Ground-state bootstrap of a chain of quartic oscillators

On the whole of ℝ⁴, with ħ = 1, H = ½(p_x² + p_y² + p_z² + p_w²) + V and
  V = (x² + y² + z² + w²) + (x⁴ + y⁴ + z⁴ + w⁴) + [(x² − y²)² + (y² − z²)² + (z² − w²)²].
Bound the ground energy E₀ on both sides.

Bounds, including derived ones, are rounded outwards (lower ones down, upper ones up). Widths, growth factors and percentages come from the printed numbers, and keep two significant digits.

Expanded, V = 2x⁴ − 2x²y² + 3y⁴ − 2y²z² + 3z⁴ − 2z²w² + 2w⁴ + x² + y² + z² + w². The ground state is invariant under w → −w, z → −z, y → −y, x → −x and (x, y, z, w) → (w, z, y, x). The partial derivatives of V are
  V_x = 8x³ − 4xy² + 2x
  V_y = −4x²y + 12y³ − 4yz² + 2y
  V_z = −4y²z + 12z³ − 4zw² + 2z
  V_w = −4z²w + 8w³ + 2w
Stationarity, ⟨[H, O]⟩ = 0, gives
  O = xp_x: ⟨p_x²⟩ = 8⟨x⁴⟩ − 4⟨x²y²⟩ + 2⟨x²⟩
  O = yp_y: ⟨p_y²⟩ = −4⟨x²y²⟩ + 12⟨y⁴⟩ − 4⟨y²z²⟩ + 2⟨y²⟩
So E₀ = ⟨ε⟩, with ε = 6x⁴ − 6x²y² + 9y⁴ − 6y²z² + 9z⁴ − 6z²w² + 6w⁴ + 2x² + 2y² + 2z² + 2w².

Every state has ⟨O†O⟩ ≥ 0, and the ground state also has ⟨O†[H, O]⟩ ≥ 0, as O cannot lower its energy. For O = ∂_x + W, with a polynomial W, these are ⟨P⟩ ≥ 0 and ⟨N⟩ ≥ 0, where
  P = xV_x + W² − W_x, N = ½V_xx − 2WV_x + 0.5|∇W|², and likewise in the other variables.

From below:
  O = ∂_x + 1.8x: P₁ = 8x⁴ − 4x²y² + 5.24x² − 1.8
  O = ∂_y + 1.8y: P₂ = −4x²y² + 12y⁴ − 4y²z² + 5.24y² − 1.8
  O = ∂_z + 1.8z: P₃ = −4y²z² + 12z⁴ − 4z²w² + 5.24z² − 1.8
  O = ∂_w + 1.8w: P₄ = −4z²w² + 8w⁴ + 5.24w² − 1.8
  ε − 0.5P₁ − 0.5P₂ − 0.5P₃ − 0.5P₄ = 2x⁴ − 2x²y² + 3y⁴ − 2y²z² + 3z⁴ − 2z²w² + 2w⁴ − 0.62x² − 0.62y² − 0.62z² − 0.62w² + 3.6
This equals 3.2 + vᵀGv, where the positive pivots of G's Gaussian elimination show that it is a sum of squares:
  v = (w², z², y², x², 1), G = [2, −1, 0, 0, −0.31; −1, 3, −1, 0, −0.31; 0, −1, 3, −1, −0.31; 0, 0, −1, 2, −0.31; −0.31, −0.31, −0.31, −0.31, 0.4], pivots ≈ 2.0, 2.5, 2.6, 1.6, 0.016
Hence E₀ ≥ 3.2.

From above:
  O = ∂_x + 3.3x: N₅ = −52.8x⁴ + 26.4x²y² − 1.2x² − 2y² + 6.445
  O = ∂_y + 4y: N₆ = 32x²y² − 96y⁴ + 32y²z² − 2x² + 2y² − 2z² + 9
  O = ∂_z + 4z: N₇ = 32y²z² − 96z⁴ + 32z²w² − 2y² + 2z² − 2w² + 9
  O = ∂_w + 3.3w: N₈ = 26.4z²w² − 52.8w⁴ − 2z² − 1.2w² + 6.445
  −ε − 0.18N₅ − 0.15N₆ − 0.15N₇ − 0.18N₈ = 3.504x⁴ − 3.552x²y² + 5.4y⁴ − 3.6y²z² + 5.4z⁴ − 3.552z²w² + 3.504w⁴ − 1.484x² − 1.64y² − 1.64z² − 1.484w² − 5.0202
This equals −6.5 + vᵀGv:
  v = (w², z², y², x², 1), G = [3.504, −1.776, 0, 0, −0.742; −1.776, 5.4, −1.8, 0, −0.82; 0, −1.8, 5.4, −1.776, −0.82; 0, 0, −1.776, 3.504, −0.742; −0.742, −0.82, −0.82, −0.742, 1.4798], pivots ≈ 3.5, 4.5, 4.7, 2.8, 0.11
Hence E₀ ≤ 6.5.

Give weight 1 to x, y, z and w and weight 2 to each momentum. Both conditions, for all O up to a total weight, and stationarity, for products of two such O, form a semidefinite program in the moments. Its least and greatest ⟨H⟩ bound E₀, and its duals are checked exactly. The width between the bounds is relative to the zero-point energy, E₀ − min V ≈ 4.19.

constraints | free moments | lower | upper | width | seconds
⟨V⟩ with position moments only | 8 | 0 | none | — | 0.06
weight 2, without ⟨O†[H, O]⟩ ≥ 0 | 8 | 3.21 | none | — | 0.1
weight 2 (19 operators) | 8 | 3.21 | 6.39 | 0.76 | 0.1
weight 3 (55 operators) | 22 | 4.1762 | 4.30 | 0.030 | 0.5
weight 4 (140 operators) | 51 | 4.18568 | 4.1877 | 4.8×10⁻⁴ | 2
weight 5 (316 operators) | 109 | 4.1857847 | 4.1857911 | 1.5×10⁻⁶ | 7
weight 6 (660 operators) | 216 | 4.18578583 | 4.18578588 | 1.2×10⁻⁸ | 79

Trial states give E₀ ≤ 4.1911 (Hartree product) and E₀ ≤ 4.18578682 (15 oscillator states a variable). The bootstrap's upper bound passes the first at weight 4.

With constraints left out at weight 4, each bound's distance from the opposite end of the best interval, [4.18578583, 4.18578588], grows by the factor in brackets:

restriction | lower | upper
momenta appear in no product | 4.162 (×220) | 6.39 (×1200)
no product of two momenta | 4.18525 (×5.1) | 4.1882 (×1.3)
⟨O†[H, O]⟩ ≥ 0 only to weight 3, stationarity kept | 4.1762 (×91) | 4.30 (×60)
⟨O†O⟩ only to weight 3 | 4.1770 (×83) | 4.219 (×17)
no O of weight 4 acts on y or z | 4.1793 (×61) | 4.257 (×37)

The same constraints bound other means. The further columns are uncertified.

mean of | certified at weight 4 | a loose optimum at weight 2, without ⟨O†[H, O]⟩ ≥ 0 | Hartree product state
x² | [0.20928, 0.20972] | 0.2826 | 0.21
y² | [0.19523, 0.19586] | 0.28 | 0.19
x²y² | [0.04275, 0.04307] | 0.080 | 0.041
y²w² | [0.04088, 0.04127] | 0.080 | 0.041
x⁴ | [0.12063, 0.12082] | 0.07986 | 0.12
p_x² | [1.21280, 1.21359] | 0.88 | 1.21

The loose optimum has ⟨x⁴⟩/⟨x²⟩² = 1.00, as if |x| took a single value, while the true ratio is in [2.742, 2.759]. A Gaussian with variances 0.2, 0.19, 0.19 and 0.2 gives E₀ ≤ 4.2514, above the best upper bound by 1.6% of the zero-point energy. The harmonic approximation min V + ½Σω, with min V ≈ 0 and ω ≈ 1.41, 1.41, 1.41, 1.41, gives 2.82, which is provably too low.